Two-sided bounds on the ionization energies of difluorine

Difluorine, F₂, has a bond of 1.40 Å along z. Ĥ is the Coulomb Hamiltonian of 12 electrons (6 more are frozen) in 9 orbitals: 2σu² 1πu⁴ 3σg² 1πg⁴ of Hartree–Fock (RHF) in cc-pVTZ, and the span of their 3 most occupied MP2 natural virtuals. Its rounded integrals define a finite-basis problem, not the continuum one. Energies are in eV, with totals counted from E(RHF) = −198.754 Eh. The Fock levels are 2σu −40.65, 1πu −22.09, 3σg −20.52, 1πg −18.02, 3σu 5.91 and 2πu 37.64. Percentages are uncertified weights of vectors in excitations i → a of the RHF determinant (only the largest are listed).

ψ is the lowest of 362 ¹Ag states (in D₂h). Bound the vertical ionization energies I₁ ≤ I₂ ≤ …, counted within each symmetry, to ²B₃g, ²Ag and ²B₃u states of F₂⁺ in the same orbitals, with trial spaces of up to n + 1 holes and n particles (1h, 2h1p, …) and sharp floors under higher levels. Bounds are rounded outwards. Widths are taken from the printed bounds; other table entries, intermediate steps and diagnostics use unrounded values.

As exceptions, the intervals for I + ε and comparisons between bounds come from the printed numbers. In the tables, the Ritz value θ₁ is an upper bound, and so is rounded up.

A converged Temple bound fixes ψ's energy at −3.3020. Counted from there, Ritz values θ_j are upper bounds on I_j. Let W be the Gram matrix of their residuals, with W₁₁ = σ₁². Let β_m be level m + 1, rounded down after an untimed diagonalization and proved by a Cholesky factorization, so that I_(m+1) ≥ β_m. If θ_m < β_m, the eigenvalues of the m×m matrix θ_j δ_jk − W_jk/√((β_m − θ_j)(β_m − θ_k)) are lower bounds on I₁ to I_m (Lehmann; Temple for m = 1).

²B₃g has 756 states, beginning with 89% 1πg hole, 77% 1πg³ → 3σu², 94% 1πu 3σg → 3σu and 85% 1πu² 1πg → 3σu², and β₁ = 27.85, β₂ = 29.78 and β₃ = 34.60. The bare 1πg hole has θ = 18.022 + 3.302, and 44% of its variance is from 2h1p terms; its largest part is 22% 1πu 3σg → 3σu. At 4h3p, θ₁ = 15.832, θ₂ = 28.090, W₁₁ = 5.175, W₂₂ = 24.52 and |W₁₂| = 0.7001. Temple gives I₁ ≥ 15.832 − 5.175/(27.85 − 15.832) ≈ 15.40. For m = 2 the diagonal is 15.832 − 5.175/13.948 = 15.46 and 28.090 − 24.52/1.690 = 13.58, and the coupling 0.7001/√(13.948×1.690) = 0.144, so I₁ ≥ 13.56 and I₂ ≥ 15.47.
space | size | ms | θ₁ | σ₁ | I₁ ≥ (m = 1) | I₁ ≥ (m = 2) | I₁ ≥ (m = 3) | I₂ without β₁
1h | 1 | 1 | 21.33 | 18.4 | −30.55 | – | – | –
2h1p | 15 | 2 | 17.72 | 11.0 | 5.74 | – | – | ≤ 31.41
3h2p | 102 | 3 | 16.08 | 5.48 | 13.52 | −28.96 | 14.43 | [18.34, 28.73]
4h3p | 322 | 10 | 15.84 | 2.27 | 15.40 | 13.56 | 15.55 | [24.32, 28.09]
5h4p | 591 | 33 | 15.797 | 0.507 | 15.775 | 15.778 | 15.783 | [27.823, 27.855]
6h5p | 729 | 57 | 15.7955 | 0.134 | 15.7939 | 15.7941 | 15.7945 | [27.8506, 27.8537]
At 6h5p, m = 3 is 1.6 times as tight as Temple. At 3h2p, m = 2 is 18 times looser than Temple.

²Ag has 756 states, beginning with 94% 3σg hole, 97% 1πu 1πg → 3σu, 97% 1πu 1πg → 3σu and 67% 1πu 1πg → 3σu, and β₁ = 23.74, β₂ = 23.82 and β₃ = 28.61. The bare 3σg hole has θ = 20.524 + 3.302, and 35% of its variance is from 2h1p terms; its largest part is 24% 3σg² 1πg → 3σu 2πu. At 3h2p, Temple gives I₁ ≥ 21.197 − 3.783²/(23.74 − 21.197) ≈ 15.56.
space | size | ms | θ₁ | σ₁ | I₁ ≥ (m = 1) | I₁ ≥ (m = 2) | I₁ ≥ (m = 3)
1h | 1 | 0.9 | 23.83 | 14.2 | – | – | –
2h1p | 15 | 1 | 22.49 | 10.4 | −63.57 | – | −0.71
3h2p | 102 | 3 | 21.20 | 3.78 | 15.56 | – | 9.19
4h3p | 322 | 8 | 21.11 | 1.47 | 20.29 | −59.56 | 20.82
5h4p | 591 | 30 | 21.095 | 0.318 | 21.056 | 20.538 | 21.081
6h5p | 729 | 59 | 21.0941 | 0.0694 | 21.0922 | 21.0922 | 21.0934
At 4h3p, m = 3 is 2.8 times as tight as Temple. At 4h3p, m = 2 is 98 times looser than Temple.

²B₃u has 768 states, beginning with 84% 1πu hole, 95% 3σg 1πg → 3σu, 95% 1πu 1πg² → 3σu² and 99% 1πu 1πg² → 3σu², and β₁ = 26.19, β₂ = 30.02 and β₃ = 31.57. The bare 1πu hole has θ = 22.086 + 3.302, and 39% of its variance is from 2h1p terms; its largest part is 27% 1πu 3σg 1πg → 3σu 2πu. At 3h2p, Temple gives I₁ ≥ 19.378 − 5.588²/(26.19 − 19.378) ≈ 14.79.
space | size | ms | θ₁ | σ₁ | I₁ ≥ (m = 1) | I₁ ≥ (m = 2) | I₁ ≥ (m = 3)
1h | 1 | 1 | 25.39 | 19.0 | −425 | – | –
2h1p | 15 | 2 | 20.94 | 11.5 | −4.16 | −20.24 | –
3h2p | 102 | 3 | 19.38 | 5.59 | 14.79 | 12.62 | −71.69
4h3p | 334 | 16 | 19.12 | 2.42 | 18.28 | 18.57 | 13.32
5h4p | 603 | 36 | 19.073 | 0.452 | 19.043 | 19.053 | 19.055
6h5p | 741 | 64 | 19.0711 | 0.127 | 19.0688 | 19.0696 | 19.0698
At 6h5p, m = 3 is 1.8 times as tight as Temple. At 3h2p, m = 3 is 20 times looser than Temple.

The best bounds, including those from β, compare with Koopmans' theorem (ε is the Fock level, as rounded) as follows, for the distinct tabulated levels enclosed to within 2 eV:
state | largest part | I | width/I | Koopmans' −ε | I + ε
1 ²B₃g | 89% 1πg hole | [15.7945, 15.7955] | 0.0063% | 18.02 | [−2.2255, −2.2245]
1 ²B₃u | 84% 1πu hole | [19.0698, 19.0711] | 0.0068% | 22.09 | [−3.0202, −3.0189]
1 ²Ag | 94% 3σg hole | [21.0934, 21.0941] | 0.0033% | 20.52 | [0.5734, 0.5741]
2 ²B₃g | 77% 1πg³ → 3σu² | [27.8506, 27.8537] | 0.011% | – | –

So 1 ²B₃u lies at least 2.0223 eV below 1 ²Ag, against Koopmans' order.